Dicke model of 5 + 20 + 50 qubits with a direct dipole coupling

Qubits with Pauli matrices X, Y, Z form groups of N = 5, 20 and 50, and Σₛ sums over group s. They couple to an untruncated mode through q = a + a† and yₛ = ΣₛXᵢ/√Nₛ. In units of a's quantum,
H = a†a + 0.25Σ₁Zᵢ + 0.5Σ₂Zᵢ + Σ₃Zᵢ + 0.5qy₁ + 0.6qy₂ + 0.5qy₃ − 0.25y₁².
Enclose the ground energy E over all spin sectors, and ⟨q²⟩.

Bounds are rounded outwards (lower ones down, upper ones up), and product states' energies are rounded up. Gaps come from the printed numbers.

With |A|² = A†A, a†a = |a − a†|²/4 + q²/4 − 1/2, so the commuting coordinates x = (q, y₁, y₂, y₃) have the potential xᵀKx/4, with K = [1, 1, 1.2, 1; 1, −1, 0, 0; 1.2, 0, 0, 0; 1, 0, 0, 0]. The qubits' splittings are Δ = 0.5, 1, 2. If each group were an oscillator (Holstein–Primakoff), the squared frequencies would be the eigenvalues of diag(1, 0.5, 1, 2)(K + diag(0, 0.5, 1, 2)), so z⁴ − 5.75z³ + 3.56z² + 7.65z − 1.06 = 0 and z ≈ −0.913, 0.132, 1.89, 4.64. A negative root means that ⟨X⟩ = 0 is unstable at large N, so there is no estimate. A product state with ⟨X⟩ = 0.997, 0.954, 0.644, and each mode in its best Gaussian state, gives E ≤ −78.0094. Ritz's method on 3822 permutation-symmetric states about it gives E ≤ −78.0623, a gain of C ≈ 0.0529.

From below, subtract |A|²/4 for one operator A on each mode and each qubit, as if the ground state were a Gaussian in x.
For a: A = (a − a†) + 0.891q + 1.629y₁ + 1.179y₂ + 0.426y₃. Its commutator leaves (0.891 − 1)/2 = −0.0545.
For a qubit of group 1: A = −icY + 2.516(X − y₁/√5) + (0.041q + 0.658y₁ − 0.212y₂ − 0.013y₃)/√5. Its own X has the weight 2.516 + (0.658 − 2.516)/5 = 2.1444, so c = 0.5/2.1444 ≈ 0.23317 makes the commutator supply 0.25Z. In the sum over the group, Σ(X − y/√N)² = N − y² and its cross terms cancel, so the group costs 5(c² + 2.516²)/4 ≤ 7.9808.
For a qubit of group 2: A = −icY + 1.83(X − y₂/√20) + (0.2q − 1.416y₁ + 1.354y₂ − 0.05y₃)/√20. Its own X has the weight 1.83 + (1.354 − 1.83)/20 = 1.8062, so c = 1/1.8062 ≈ 0.55365, and the cost is 20(c² + 1.83²)/4 ≤ 18.2772.
For a qubit of group 3: A = −icY + 1.618(X − y₃/√50) + (0.404q − 0.486y₁ − 0.28y₂ + 1.559y₃)/√50. Its own X has the weight 1.618 + (1.559 − 1.618)/50 = 1.61682, so c = 2/1.61682 ≈ 1.236996, and the cost is 50(c² + 1.618²)/4 ≤ 51.8511.
Let W's rows be the linear forms in x that end each A. What is left of K is
K + diag(0, 2.516², 1.83², 1.618²) − WᵀW = [0.001222, 0.001127, 0.000523, 0.001131; 0.001127, 0.002399, 0.000089, 0.001474; 0.000523, 0.000089, 0.002199, −0.00079; 0.001131, 0.001474, −0.00079, 0.003298].
That is positive semidefinite, with the nonzero pivots 0.0012, 0.0014, 0.0019, 0.0014, so E ≥ −0.0545 − 7.9808 − 18.2772 − 51.8511 = −78.1636.

With more digits, and with parts of W left out:
restriction | lower bound | gap/C | time
no x in the mode's A (adiabatic) | −78.510 | 8.5 | 20 ms
W diagonal | −79.469 | 27 | 20 ms
no q in the qubits' A | −78.261 | 3.8 | 20 ms
no y in the mode's A | −78.508 | 8.4 | 20 ms
no restriction | −78.1480 | 1.6 | 20 ms

Re-optimized squares give H + 0.01q² ≥ −76.7978 and H − 0.01q² ≥ −79.6525. Subtracting E ≤ −78.0623 and dividing shows 126.45 ≤ ⟨q²⟩ ≤ 159.02 in the ground state, where a's vacuum has 1.

With one thing changed, and C taken afresh in each row:
change | product state's ⟨X⟩ | its energy | oscillator estimate | E | gap/C
mode–qubit couplings × 0.25 | 0.819, 0.035, 0.009 | −61.697 | unstable | [−61.797, −61.767] | 0.43
× 0.5 | 0.92, 0.253, 0.069 | −62.093 | unstable | [−62.241, −62.183] | 0.64
× 0.75 | 0.987, 0.801, 0.332 | −65.597 | unstable | [−65.761, −65.678] | 1.0
× 1.5 | 0.999, 0.993, 0.912 | −133.427 | unstable | [−133.526, −133.448] | 3.7
× 2 | 1, 0.998, 0.971 | −222.867 | unstable | [−222.944, −222.885] | 3.3
each N × 4 | 0.997, 0.954, 0.644 | −312.033 | unstable | [−312.168, −312.086] | 1.5
each N × 20 | 0.997, 0.954, 0.644 | −1560.160 | unstable | [−1560.295, −1560.213] | 1.5